Stability against breakup of charges (−2, −1, +2, +2) of masses (10, 2, 1, 1)

Four point charges move in continuous three-dimensional space, with H = Σ pᵢ²/2mᵢ + Σᵢ<ⱼ qᵢqⱼ/rᵢⱼ and ħ = 1. Particles 1 to 4 have charges −2, −1, +2, +2 and masses 10, 2, 1, 1. E is the bottom of the spectrum, at zero total momentum, with identical particles symmetric in space. Labels such as 13 name groups of particles. Is there a bound state, and by how much?

All bounds are rounded outwards (lower ones down, upper ones up), with T and the required −V rounded up. Percentages come from the printed numbers and, except the first trial function's, are rounded down.

By the HVZ theorem the continuum starts at the lowest breakup into two fragments. A trial energy proves binding only against lower bounds on those. A fragment with no attraction counts as 0, and a pair with attraction −g/r and ν = 1/mᵢ + 1/mⱼ has −g²/(2ν). Triples are bounded below by a verified local energy (Barta) or by their pairs. Upper bounds come from Gaussians or from their own breakups. Rounded outwards:
13, 14: g = 4, ν = 1.1, energy [−7.2728, −7.2727]
23, 24: g = 2, ν = 1.5, energy [−1.3334, −1.3333]
123, 124: [−7.2833, −7.2727], not shown to be below its pair 13
134: [−7.6796, −7.6396], at least 5.0% below its pair 13
234: [−1.3355, −1.3333], not shown to be below its pair 23

The breakups, up to symmetry, are:
fragments | their charges | energy
13 + 24 | 0, +1 | [−8.6062, −8.6060]
134 + 2 | +2, −1 | [−7.6796, −7.6396]
123 + 4 | −1, +2 | [−7.2833, −7.2727]
234 + 1 | +3, −2 | [−1.3355, −1.3333]
12 + 34 | −3, +4 | 0
The lowest is 13 + 24.

A first trial function is exp(−Σ aᵢⱼrᵢⱼ²), with a₁₃ = a₁₄ = 1.6, a₂₃ = a₂₄ = 0.24 and the rest zero. Its kinetic energy is (3/2)Σaν ≈ (3/2)(2 × 1.6 × 1.1 + 2 × 0.24 × 1.5) ≈ 6.36. Each ⟨1/r⟩ is √(8/(πΩ)), where Ω is the pair's resistance in a network of conductances aᵢⱼ: Ω₁₂ = 2.396, Ω₁₃ = Ω₁₄ = 0.5842, Ω₂₃ = Ω₂₄ = 2.355, Ω₃₄ = 1.087. The potential energy is 2 × 1.031 − 8 × 2.088 − 4 × 1.040 + 4 × 1.531 ≈ −12.68. The total, about −6.32, is 27% short of −8.6062.

Sums of such Gaussians, symmetrized and with every aᵢⱼ locally optimized as a random search adds terms, under a growing cap on their widths, give in ball arithmetic the upper bounds U. Margins are relative, and rounded down.
Gaussians | U | margin below −8.6062 | seconds
1 | −7.79 | −9.49% | 0.02
3 | −8.77 | 1.90% | 0.06
8 | −9.12 | 5.97% | 0.2
20 | −9.2337 | 7.29% | 0.7
60 | −9.2523 | 7.50% | 2.4
200 | −9.2537 | 7.52% | 12

U first passes −8.6062 with three Gaussians. The system is bound, by at least 0.647. A separate splitting of H into triples gives E ≥ −10.281, so the binding energy is at most 1.68.

In the last trial state (⟨1/r⟩ is rounded so as to raise the energy, and ⟨r⟩ is uncertified):
pairs | qᵢqⱼ | ⟨1/r⟩ | ⟨r⟩ | ⟨r⟩ of the pair alone
12 | +2 | 1.2257 | 1.04 | –
13, 14 | −4 | 2.6131 | 0.652 | 0.413
23, 24 | −2 | 1.3019 | 1.07 | 1.13
34 | +4 | 1.2885 | 1.02 | –
Its potential energy is thus V ≤ −18.507, and its kinetic energy is found to be T ≤ 7.8675/m₁ + 1.2551/m₂ + 3.9198/m₃ + 3.9198/m₄. For other masses the same state, best dilated, gives E ≤ −V²/(4T). That proves binding if it's below each breakup whose fragments don't have opposite charges, since a 1/r tail binds any that do. For example:
change | T | E ≤ | those breakups ≥ | verdict
m₁ × 0.8 | 9.4506 | −9.060 | −8.445 (13 + 24) | bound
m₁ × 1.25 | 9.0966 | −9.413 | −8.741 (13 + 24) | bound
m₂ × 0.8 | 9.4108 | −9.098 | −8.504 (13 + 24) | bound
m₂ × 1.25 | 9.1284 | −9.380 | −8.702 (13 + 24) | bound
m₃ × 0.8 | 10.234 | −8.366 | −8.416 (14 + 23) | undecided
m₃ × 1.25 | 8.4700 | −10.109 | −10.223 (13 + 24) | undecided
m₃ and m₄ × 0.8 | 11.214 | −7.635 | −7.069 (13 + 24) | bound
m₃ and m₄ × 1.25 | 7.6860 | −11.140 | −10.428 (13 + 24) | bound
At the original masses it's enough that −V ≥ 17.849 > √(4 × 9.2539 × 8.6062). The repulsions add up to at most 7.606 and can only raise thresholds, so they could all be 8.6% stronger.

Suppose that only one level of the trial state's symmetry lay below ρ = −8.6062, which isn't proved. With the state's variance of 1.68 and ρ − U ≥ 0.647, Temple's inequality would give E ≥ −9.253783 − 1.68/0.647 ≥ −11.86, no better than −10.281. A further calculation, which weights the residual by the inverse kinetic energy (Lehmann and Goerisch), would give −9.25543. Without the hypothesis, this shows only that some level lies between that value and ρ.